Exact dimer ground states of a spin-1 chain with two dimers per cell

Each cell n ∈ ℤ has spins aₙ, bₙ, cₙ and dₙ of length 1 (ħ = 1), in that order. With Tₙ = aₙ + bₙ and Uₙ = cₙ + dₙ,

H = D + λV, D = Σₙ [0.5 Tₙ² + 0.5 Uₙ²], V = Σₙ [dₙ·Tₙ₊₁ + cₙ·Tₙ + aₙ·Uₙ + cₙ₊₁·Uₙ].

Singlets on these dimers have energy 0. Bracket the range −λ₋ ≤ λ ≤ λ₊ in which no state is lower.

Bounds are rounded outwards (lower ones down, upper ones up). Percentages come from the printed bounds.

If C is a spin, or a sum of spins, outside a dimer of total spin T, and has length at most ℓ, then −r T²/2 ≤ C·T ≤ ℓ T²/2, with r = 1 for ℓ = ½ and ℓ + 1 otherwise, the triplet being the worst case. H ≥ 0 as long as each dimer's term in D pays for its terms in λV.

For λ > 0, the terms of V, grouped by dimer, obey (dₙ₋₁ + cₙ)·Tₙ ≥ −3 Tₙ²/2 and (aₙ + cₙ₊₁)·Uₙ ≥ −3 Uₙ²/2, so λ₊ ≥ 1/3. H is also the sum of the translates of

0.5 T₂² + 0.2 U₁² + 0.3 U₂² + λ[d₁·T₂ + c₂·T₂ + a₂·U₂ + c₂·U₁],

which on c₁…d₂ first turns negative at |λ| = 0.4656 for total spin 0, 0.3916 for 1, 0.5093 for 2 and 0.7301 for 3 (and no sooner for any other), so λ₊ ≥ 0.391.

Any state with ⟨λV⟩ < 0 wins once |λ| > ⟨D⟩/|⟨V⟩|. Trial states that gained little or nothing are left out. As a product state that repeats every cell, couple a₁ with c₁ to a singlet, so that ⟨a₁·c₁⟩ = −2; likewise d₁ with b₂. Per cell this has ⟨D⟩ = 4 and ⟨V⟩ = −6, so λ₊ ≤ 2/3. The best state of a finite run, with singlets elsewhere, gives λ₊ ≤ 0.6554 on a₁…d₁ (total spin 1), 0.5436 on c₁…d₂ (1) and 0.5112 on a₁…d₂ (1). Matrix-product states of bond dimension χ give λ₊ ≤ 1.0461/2.2396 ≤ 0.4671 (χ = 4), 1.0902/2.4754 ≤ 0.4405 (χ = 8), 0.9826/2.2841 ≤ 0.4302 (χ = 16) and 0.9791/2.2878 ≤ 0.428 (χ = 32). The shares printed above for c₁…d₂ are rounded, so its optimized bound below is higher. Sharing each term among its copies in a cluster, equally or optimally, gives these lower bounds on λ₊:

best cluster tried of each length | equal shares | optimized | short of 0.428 by | time
c₁…d₂ | 0.389 | 0.393 | 8.2% | 0.07 s
b₁…d₂ | 0.389 | 0.393 | 8.2% | 0.2 s
a₁…d₂ | 0.359 | 0.400 | 6.5% | 3 s

So 0.4 ≤ λ₊ ≤ 0.428. The lower bound comes from the row a₁…d₂, and the upper from the state with χ = 32, by separate certificates that are not printed.

For λ < 0, the terms of −V, grouped by dimer, obey −(dₙ₋₁ + cₙ)·Tₙ ≥ −2 Tₙ²/2 and −(aₙ + cₙ₊₁)·Uₙ ≥ −2 Uₙ²/2, so λ₋ ≥ 1/2. H is also the sum of the translates of

0.5 T₂² + 0.275 U₁² + 0.225 U₂² + λ[d₁·T₂ + c₂·T₂ + a₂·U₂ + c₂·U₁],

which on c₁…d₂ first turns negative at |λ| = 0.5715 for total spin 1, 0.5709 for 2, 0.6094 for 3 and 0.6675 for 4 (and no sooner for any other), so λ₋ ≥ 0.57.

As a product state that repeats every cell, point a₁, b₁, c₁, d₁ up. Per cell this has ⟨D⟩ = 6 and ⟨V⟩ = 8, so λ₋ ≤ 3/4. Finite runs give λ₋ ≤ 0.7124 on a₁…d₂ (total spin 2). Matrix-product states give λ₋ ≤ 4.3859/6.2292 ≤ 0.7041 (χ = 4), 2.3070/3.5946 ≤ 0.6418 (χ = 8), 1.5068/2.4474 ≤ 0.6157 (χ = 16) and 1.5557/2.5408 ≤ 0.6123 (χ = 32). The shares printed above for c₁…d₂ are rounded, so its optimized bound below is higher. Clusters give these lower bounds on λ₋:

best cluster tried of each length | equal shares | optimized | short of 0.6123 by | time
c₁…d₂ | 0.566 | 0.5709 | 6.8% | 0.07 s
b₁…d₂ | 0.566 | 0.5709 | 6.8% | 0.2 s
a₁…d₂ | 0.488 | 0.574 | 6.3% | 3 s

So 0.574 ≤ λ₋ ≤ 0.6123. The lower bound comes from the row a₁…d₂, and the upper from the state with χ = 32, by separate certificates that are not printed.